Is there a gap in a qutrit chain with the moves 01 ↔ 21 and 02 ↔ 22?

Each site of an infinite chain has the states |0⟩, |1⟩, |2⟩, and H = Σhᵢ, where hᵢ acts on 2 consecutive sites as P₁ + 2P₂ + P₃, with orthogonal projectors on
P₁: |01⟩ − |21⟩
P₂: 3|02⟩ − 2|22⟩
P₃: |12⟩
Bound Δ, the infimum of the positive spectrum over all finite defects and domain walls between zero-energy states.

All bounds are rounded outwards (lower ones down, upper ones up). The percentage width comes from the printed bounds.

The moves conserve the count N(1). Up to period 3, the repeating patterns on which no term acts are 0 and 1.

Upper bounds. H maps a finite defect in such patterns only to other shapes and positions of it, and any positive level among these is at least Δ. A search of hundreds of defects for low levels gave these examples:
- …111 0 111… and …111 2 111… form a closed class, which stays in place. On it 2H = [[1,−1], [−1,3]]. Here the lowest level is (2 − √2)/2 ≤ 0.2929.
- …111 00 111…, …111 02 111…, …111 22 111… and …111 20 111… form a closed class, which stays in place. On it 26H = [[13,−13,0,0], [−13,49,−24,0], [0,−24,55,−13], [0,0,−13,39]]. Here the lowest level is at most 0.2715, a root of 13x³ − 65x² + 83x − 18.
- …111 00000 111… belongs to a closed class of 32 shapes, which stays in place. Here the lowest level is at most 0.2512.
- …000 111… reaches more than 1000 shapes. Keeping 3, 10, 40, 200, 1000 of them, always adding the narrowest neighbour (widths up to 2, 4, 6, 8, 10), and minimizing ⟨H²⟩/⟨H⟩, which ignores zero modes, gives Δ ≤ 0.363, 0.284, 0.260, 0.2497, 0.2463.

On 3 sites, h₁+h₂ splits the strings on which it acts into connected classes:
001 021 201 221: [[13,−13,0,0], [−13,49,0,−24], [0,0,13,−13], [0,−24,−13,29]]/26, characteristic polynomial x(x − 1)(x² − 3x + 1), eigenvalues 0, (3 − √5)/2, 1, (3 + √5)/2
002 022 202 222: [[18,−12,0,0], [−12,26,0,−12], [0,0,18,−12], [0,−12,−12,16]]/13, characteristic polynomial x(x − 2)(13x² − 52x + 36), eigenvalues 0, (26 − 4√13)/13, 2, (26 + 4√13)/13
010 210 (and 1 more with this spectrum): [[1,−1], [−1,1]]/2, eigenvalues 0, 1
012 212: [[3,−1], [−1,3]]/2, eigenvalues 1, 2
020 220: [[18,−12], [−12,8]]/13, eigenvalues 0, 2
101 121: [[1,−1], [−1,3]]/2, characteristic polynomial 2x² − 4x + 1, eigenvalues (2 − √2)/2, (2 + √2)/2
102 122: [[18,−12], [−12,21]]/13, characteristic polynomial 13x² − 39x + 18, eigenvalues (39 − 3√65)/26, (39 + 3√65)/26
112 (and 1 more with this spectrum): 1

A short certificate, checked exactly, is M = 0.4{h₁,h₂} + 0.6{h₂,h₃} + {h₁,h₃} + ΣᵢΣ_P aᵢ(P) g(P) Pᵢ ≥ 0, where h = Σg(P) P:
projector | g | a₁, a₂, a₃ | g − Σa
P₁ | 1 | 0.05, 0.45, 0.43 | 0.07
P₂ | 2 | 0.4, 1, 0.53 | 0.07
P₃ | 1 | 0.3, 0.6, 0.03 | 0.07
The anticommutators have total weight 1 at each distance up to 2, as in H², and farther terms commute and have products ≥ 0. So the translates of M add up to at most H² − 0.07H, and Δ ≥ 0.07.

Lower bounds. Let εₘ be the least nonzero level of m consecutive terms with open ends. Terms more than 1 apart commute, so their products are ≥ 0, and ‖h‖ ≤ 2. Squaring the block and adding its translates, as Knabe did, then gives Δ ≥ (mεₘ − 2)/(m − 1), which no length below makes positive. Gosset and Mozgunov's weights j(m + 1 − j) on the terms give (75/77)(ε₈ − 2/15) at m = 8. More flexibly, a semidefinite program makes Σᵢⱼhᵢhⱼ/(m − |i − j|) − γΣhᵢ/m + Y⊗1 − 1⊗Y ≥ 0 on the block, where Y acts on the excited states of m − 1 terms, within each class of strings that they connect. Over all translates Y cancels and only distant products are missing, so H² ≥ γH and Δ ≥ γ.
m | largest matrix | εₘ ≥ | in the class of | Gosset–Mozgunov | unknowns in Y | γ | seconds
2 | 4 | 0.2928 | 101 | none | 3 | fails (≈ −0.22) | 0.03
3 | 8 | 0.2714 | 1001 | none | 26 | 0.187 | 0.1
4 | 16 | 0.2609 | 10001 | none | 155 | 0.227 | 0.3
5 | 32 | 0.2549 | 100001 | none | 814 | 0.2380 | 1
6 | 64 | 0.2511 | 1000001 | 0.0381 | 4087 | 0.2412 | 20
7 | 128 | 0.2487 | 10000001 | 0.0820 | – | not run | 0.7
8 | 256 | 0.2470 | 100000001 | 0.110 | – | not run | 2

What mattered at m = 5. Each version of that inequality is limited by a worst block state (uncertified), whose products at distance 0, 1, … add up to about the best γ, in units of its energy. With Y = 0 it has 4, 14, 21, 30, 31% of its energy on successive terms, whereas Y forces equal shares.
version | % of its energy in the leading parts of h | products by distance | γ
Y = 0 | P₂: 69, P₁: 31 | 1.691, −1.845, 0.100, 0.008, 0.001 | none
no products beyond distance 1 | P₂: 100 | 2.0000, −1.9825 | 0.0174
full | P₂: 79, P₁: 21 | 1.790, −1.647, 0.084, 0.009, 0.002 | 0.2380

So 0.2412 ≤ Δ ≤ 0.2463, a width of 2.1% of the upper bound.